Weighted clusters for the spin-1 Heisenberg model on a modulated body-centred cubic lattice, J = (1, −1, 0.4)

Spins 1 sit on an infinite body-centred cubic lattice with a periodic pattern of couplings. Its 3D cell has four sites (A1 to A4), and A2(0,0,−1) is A2 shifted by (0,0,−1) cells. Each cell's 16 bonds form three symmetry classes:
class 1, J₁ = 1: A1–A2, A1–A2(0,0,−1), A3–A4, A3–A4(1,0,0) (making chains)
class 2, J₂ = −1: A1–A4, A1–A4(1,0,0), A1–A4(0,−1,0), A1–A4(0,−1,−1), A2–A3, A2–A3(0,−1,0), A2–A3(0,0,1), A2–A3(−1,−1,0) (making separate nets)
class 3, J₃ = 0.4: A1–A2(0,−1,−1), A1–A2(−1,−1,−1), A3–A4(1,1,0), A3–A4(1,1,1) (making chains)
H = Σ J Sᵢ·Sⱼ counts each bond once, with ħ = 1. Bound the ground-state energy per site, e.

Bounds are rounded outwards (lower ones down, upper ones up). Gaps and percentages come from the printed numbers.

Let c₁, c₂, c₃ be the means of ⟨S·S⟩ over each class. Then e = c₁ − 2c₂ + 0.4 c₃. Adding angular momenta shows −c₂ ≥ −1 on a bond, 2c₁ ≥ −3 on a two-arm star (A1, A2, A2(0,0,−1)) and 2c₁ + c₃ ≥ −4 on a three-arm star (A1, A2, A2(0,0,−1), A2(0,−1,−1)). Multiplying by 2, 0.1 and 0.4 and summing gives e ≥ −3.9000.

Any state bounds e from above. These repeat a unit along the given cell vectors, perhaps with commuting or disjoint gates on top, so that interval arithmetic can evaluate them on the infinite lattice.
optimized unit | repeated by | e ≤
four unentangled spins | (1,0,0) (0,1,0) (0,0,1) | −3.4 + 10⁻⁶
four spins with 16 commuting gates exp(−iθSᶻSᶻ), one a bond, in local axes | (1,0,0) (0,1,0) (0,0,1) | −3.4903
two 10-site clusters | (1,2,1) (1,−1,0) (0,1,2) | −3.4716
one 8-site cluster joined by two 3-site and one 2-site gate | (1,1,1) (1,0,−1) (0,1,0) | −3.4817

For Anderson's cluster bound, spread one cell's total couplings, 4 for c₁, −8 for c₂ and 1.6 for c₃, over the matching terms in a cluster, to make an operator W. Averaged over its symmetry copies, ⟨W⟩ = 4e in the ground state, so e ≥ λ/4 for its lowest eigenvalue λ. The weights can be tuned, and other terms added with weights that cancel over equivalent places, since neither changes that average. These are five of 38 clusters tried with tuned weights, each the best trade-off of bound and simplicity in its size range, except IV, picked as a weaker contrast:
I, a square with one of its 22 neighbours: A1, A2, A1(0,1,1), A4, A4(0,−1,0)
II, A1 with four of its eight neighbours and one further site: A1, A2(0,−1,−1), A2(−1,−1,−1), A3(−1,−2,−1), A2, A2(0,0,−1)
III, a class-2 bond with six of its 14 neighbours: A1, A4, A2(−1,−1,−1), A3, A2, A2(0,0,−1), A3(−1,−1,0), A3(−1,−1,−1)
IV, a square with four of its 22 neighbours: A1, A4, A1(−1,0,0), A2(−1,−1,−1), A3, A3(−1,0,0), A4(1,0,0), A4(−1,0,0)
V, a class-2 bond with eight of its 14 neighbours: A1, A4, A2(−1,−1,−1), A3, A2, A2(0,0,−1), A3(−1,−1,0), A3(−1,−1,−1), A4(0,−1,0), A4(0,−1,−1)

The table has certified lower bounds on e, with the number of free weights in brackets. The gap is from a row's best bound to the best trial state's energy, relative to that energy's magnitude, 3.4903.
cluster | sites | bonds by class | equal weights | tuned weights | added pair terms | added four-site terms | gap | seconds
I | 5 | 1+3+1 | −3.9311 | −3.8924 (2) | −3.8910 (6) | none free | 11% | 0.1
II | 6 | 2+2+2 | −3.7996 | none free | none free | none free | 8.9% | 0.1
III | 8 | 3+7+3 | −3.7463 | −3.7040 (5) | −3.6807 (14) | −3.6807 (17) | 5.5% | 1
IV | 8 | 4+4+2 | −3.8160 | −3.7889 (2) | −3.7867 (6) | −3.7867 (7) | 8.5% | 0.6
V | 10 | 5+9+3 | −3.7446 | −3.7006 (7) | −3.6800 (26) | not run | 5.4% | 26
On V, tuned weights close 17% of the gap from −3.7446 and added pair terms 8.1%.

Number the sites of III from 1 to 8. Each row's terms share its weight evenly.
for | terms | equal weight | mean in a ground state of that W | tuned weight
c₁ | 1–5, 1–6 | 8/3 | −1.340 | 3
c₁ | 2–4 | 4/3 | −1.430 | 1
c₂ | 1–2 | −8/7 | 0.930 | −6.8
c₂ | 3–7, 3–8 | −16/7 | 0.994 | 0.5
c₂ | 4–5, 4–6 | −16/7 | 0.955 | 0.7
c₂ | 5–7, 6–8 | −16/7 | 0.970 | −2.4
c₃ | 1–3 | 8/15 | −1.065 | 0.8
c₃ | 2–7, 2–8 | 16/15 | −1.129 | 0.8
Equal weights let c₂ be 0.930 on 1–2 but 0.994 on the equivalent 3–7. Tuning gives these two terms the weights −6.8 and 0.25, and both means become 0.978 in a mixture of the tuned W's lowest states. For total Sᶻ = 2, 3, 4, 5, 6, W's lowest levels are −14.8169, −14.8169, −14.8169, −12.5511, −9.7718, and no other sector goes below the least of them. With these rounded weights, interval Cholesky factorization proves W ≥ −14.8169, so e ≥ −3.7043. The table's −3.7040 comes from a separate certificate, with the weights tuned to seven decimals.

That optimum still tells apart operators that the lattice makes equivalent. Added terms equalize the set below, the best of up to four tried, using one of the nine further free weights.
added terms | mean beforehand | weight
S·S on 1–7, 1–8 | −1.027 | 1.1
S·S on 2–5, 2–6 | −1.159 | −1.1
The eight earlier weights are now 3.3, 0.7, −9.2, 0.4, 0.3, 0.5, 1, 0.6. With this rounding, W ≥ −14.7232, so e ≥ −3.6808, a gain of 0.0235. The table's −3.6807 comes from a separate certificate, with all 14 free weights tuned to seven decimals.

The best lower bound is the table's entry for V with added pair terms, whose certificate isn't printed. So −3.6800 ≤ e ≤ −3.4903, which is 0.0903 to 0.2800 below the unentangled state's −3.4. Quantum Monte Carlo on 864 sites at temperature 1/20 gives an uncertified −3.5125 ± 0.0008, 88% of the way from the lower bound to the upper.
uncertified mean | optimum of cluster V | best trial state | difference × coefficient in e
c₁ | −1.2439 | −1.1332 | 0.1107
c₂ | 0.9833 | 0.9722 | 0.0222
c₃ | −1.1736 | −1.0320 | 0.0566
The last column adds up to 0.1895, which differs from cluster V's gap of 0.1897 owing to rounding.

Retuning cluster III, without added terms, at other values of J₂ gives these bounds, beside its uncertified means:
J₂ | e ≥ | c₁ | c₂ | c₃
−1.75 | −5.1819 | −1.26 | 0.99 | −1.13
−1.5 | −4.6875 | −1.27 | 0.99 | −1.13
−1.25 | −4.1947 | −1.29 | 0.98 | −1.12
−0.75 | −3.2168 | −1.32 | 0.97 | −1.10
−0.5 | −2.7356 | −1.35 | 0.95 | −1.09
0 | −1.8712 | −1.38 | 0.02 | −1.24
Used as a trial state at another J₂, the original ground state has energy e + (2c₂)(J₂ + 1), which can't be below that row's bound. Since e ≤ −3.4903, J₂ = 0 gives c₂ ≥ (−1.8712 + 3.4903)/2 ≥ 0.809.